Bottom of the lowest band, from local energies, in a face-centred cubic lattice with space group F432

A particle in the infinite continuum has H = −∇² + V, where

V = −1.5 C₁ + 0.2 C₂
C₁ = cos x cos y cos z
C₂ = sin 5x sin 3y sin z − sin 5x sin y sin 3z + cyclic

Lengths are in units of a/2π and energies of (2πħ/a)²/2m, for a cube of side a. Reciprocal vectors G = (h, j, l) have integer entries that are all even or all odd, and |G|² = h² + j² + l². Bound the least energy E₀, which is measured from V's mean. “+ cyclic” adds the two images, under x → y → z → x, of all the terms before it in its sum.

Bounds are rounded outwards (lower ones down, upper ones up). Percentages come from the printed numbers.

Term by term V ≥ −(1.5×1 + 0.2×6) = −2.7, and subdividing the cell proves V ≥ v = −1.51. To improve on E₀ ≥ −1.51, write H = (∇ + ∇S)†·(∇ + ∇S) + ε, with S real and periodic. Here ε = V + ∇²S − |∇S|² is the local energy of exp(−S). The first term is nonnegative and annihilates exp(−S), so min ε ≤ E₀ ≤ max ε (Barta).

Build S from C₁. Each symmetrized wave C below has −∇²C = tC, so its coefficient in ∇Cᵢ·∇Cⱼ is that in CᵢCⱼ times (tᵢ + tⱼ − t)/2.

wave | t | size at most
C₁ | 3 | 1
C₂ | 35 | 6
C₃ = cos 2x + cos 2y + cos 2z | 4 | 3
C₄ = cos(2x + 2y) + cos(2x − 2y) + cyclic | 8 | 6
C₅ = cos 2x cos 2y cos 2z | 12 | 1

C₁² = 1/8 + (1/8) C₃ + (1/16) C₄ + (1/8) C₅, so |∇C₁|² = 3/8 + (1/8) C₃ − (1/16) C₄ − (3/8) C₅

For S = s₁C₁, ε has mean −0.375 s₁², and its terms include C₁ times −1.5 − 3 s₁ and C₂ times 0.2.

The coefficient −0.5 would make ∇²S cancel those terms of V. Taking just that, S = −0.5 C₁ gives
ε = −0.09375 + 0.2 C₂ − 0.03125 C₃ + 0.015625 C₄ + 0.09375 C₅.
The waves add up to at most 1.48125 in size, so E₀ ≥ −1.5750, which is no better than v.

Tuned for the true minimum, S = −0.29 C₁ gives
ε = −0.0315375 − 0.63 C₁ + 0.2 C₂ − 0.0105125 C₃ + 0.00525625 C₄ + 0.0315375 C₅.
At (0, 0, 0), ε ≈ −0.6300, and subdivision proves −0.6327 ≤ ε ≤ 0.631 everywhere.

Since min ε is concave in S, it can be maximized numerically, and then proved by subdivision. The listed waves join S in order of their terms' sizes in the last ε above. The shortfall is measured from the upper end of −0.09576 ≤ E₀ ≤ −0.09575, which Ritz's method and a Schur complement give in 454 fully symmetric functions (the ground state is positive, so it has that symmetry).

waves in S | rounded coefficient of C₁ | E₀ ≥ | relative shortfall | time
C₁ | −0.29 | −0.6327 | 561% | 0.5 s
+ C₂, C₃ | −0.46 | −0.1752 | 83% | 2.5 s
+ C₄, C₅ | −0.50 | −0.1135 | 19% | 0.7 s
+ 5 more from the previous row's ε | −0.50 | −0.1003 | 4.8% | 1.1 s

Add one wave to C₁ and optimize again. C₂ with a rounded coefficient of 0.0066 gives E₀ ≥ −0.2288 (removing 75% of the shortfall), C₃ with 0.034 gives −0.5979 (6.5%), C₄ with 0.012 gives −0.5653 (13%) and C₅ with −0.031 gives −0.5897 (8.0%).

Second-order perturbation theory gives −1.5²×(1/8)/3 − 0.2²×(3/4)/35 ≈ −0.09461, which is provably too high, by about 1.2% of |E₀|.